Contact wells on a network of wires

(a) A network has the vertices A, B, wires of lengths AB = 1, and one infinite lead at A. A continuous ψ on it has the energy ∫ψ′² − Σgᵢψ(i)², with g = (1/2, 1) at the vertices. Enclose the lowest energy E₀.
(b) As in (a), with g = (3/2, 1).
(c) As in (a), with g = (2, 1).

Bounds are rounded outwards (lower ones down, upper ones up). Gaps and percentages come from the rounded numbers as printed.

(a) At fixed values v on the wells, the least ∫(ψ′² + κ²ψ²) is κv·Mv. A stretch of length L adds coth κL to M's diagonal at both ends and −1/sinh κL between them, and a half-line adds 1. So E₀ ≥ −κ² exactly when κM − diag g ≥ 0, and as no off-diagonal entry is positive it is enough that κ(Mv)ᵢ ≥ gᵢvᵢ for one positive v. Rational e^κ makes M rational.

κ = ln 5 gives (coth, 1/sinh) = (13/12, 5/12) for L = 1. With v = (1, 1),
  (5/3) ln 5 ≥ 1/2, as (Mv)₁ = 25/12 − 5/12 = 5/3
  (2/3) ln 5 ≥ 1, as (Mv)₂ = −5/12 + 13/12 = 2/3
so E₀ ≥ −ln²5 > −2.591.

κ = ln 3 gives (coth, 1/sinh) = (5/4, 3/4) for L = 1. With v = (3, 7),
  (3/2) ln 3 ≥ 3/2, as (Mv)₁ = 27/4 − 21/4 = 3/2
  (13/2) ln 3 ≥ 7, as (Mv)₂ = −9/4 + 35/4 = 13/2
so E₀ ≥ −ln²3 > −1.207.

κ = ln(11/4) gives (coth, 1/sinh) = (137/105, 88/105) for L = 1. Then v = (1, 2) has Mv = (22/35, 62/35), and κv·Mv = (22/35 + 124/35) ln(11/4) < 1/2 + 4 = Σgv². So E₀ ≤ −ln²(11/4) < −1.023.

So −1.207 ≤ E₀ ≤ −1.023, a gap of 16% of |E₀|. Numerically (uncertified) E₀ ≈ −1.1525. On the same scale the lower bounds −2.591 and −1.207 miss it by 125% and 4.7%, and the upper by 11%.

(b) κ = ln 5 gives (coth, 1/sinh) = (13/12, 5/12) for L = 1. With v = (1, 1),
  (5/3) ln 5 ≥ 3/2, as (Mv)₁ = 25/12 − 5/12 = 5/3
  (2/3) ln 5 ≥ 1, as (Mv)₂ = −5/12 + 13/12 = 2/3
so E₀ ≥ −ln²5 > −2.591.

κ = ln(11/3) gives (coth, 1/sinh) = (65/56, 33/56) for L = 1. With v = (3, 5),
  (99/28) ln(11/3) ≥ 9/2, as (Mv)₁ = 363/56 − 165/56 = 99/28
  (113/28) ln(11/3) ≥ 5, as (Mv)₂ = −99/56 + 325/56 = 113/28
so E₀ ≥ −ln²(11/3) > −1.689.

κ = ln(7/2) gives (coth, 1/sinh) = (53/45, 28/45) for L = 1. Then v = (2, 3) has Mv = (112/45, 103/45), and κv·Mv = (224/45 + 103/15) ln(7/2) < 6 + 9 = Σgv². So E₀ ≤ −ln²(7/2) < −1.569.

So −1.689 ≤ E₀ ≤ −1.569, a gap of 7.5% of |E₀|. Numerically (uncertified) E₀ ≈ −1.5973. On the same scale the lower bounds −2.591 and −1.689 miss it by 62% and 5.7%, and the upper by 1.8%.

(c) κ = ln(9/2) gives (coth, 1/sinh) = (85/77, 36/77) for L = 1. With v = (2, 3),
  (216/77) ln(9/2) ≥ 4, as (Mv)₁ = 324/77 − 108/77 = 216/77
  (183/77) ln(9/2) ≥ 3, as (Mv)₂ = −72/77 + 255/77 = 183/77
so E₀ ≥ −ln²(9/2) > −2.27.

κ = ln(11/3) gives (coth, 1/sinh) = (65/56, 33/56) for L = 1. Then v = (1, 1) has Mv = (11/7, 4/7), and κv·Mv = (11/7 + 4/7) ln(11/3) < 2 + 1 = Σgv². So E₀ ≤ −ln²(11/3) < −1.68.

So −2.27 ≤ E₀ ≤ −1.68, a gap of 31% of |E₀|. Numerically (uncertified) E₀ ≈ −1.922. On the same scale the lower bound misses it by 18%, and the upper by 13%.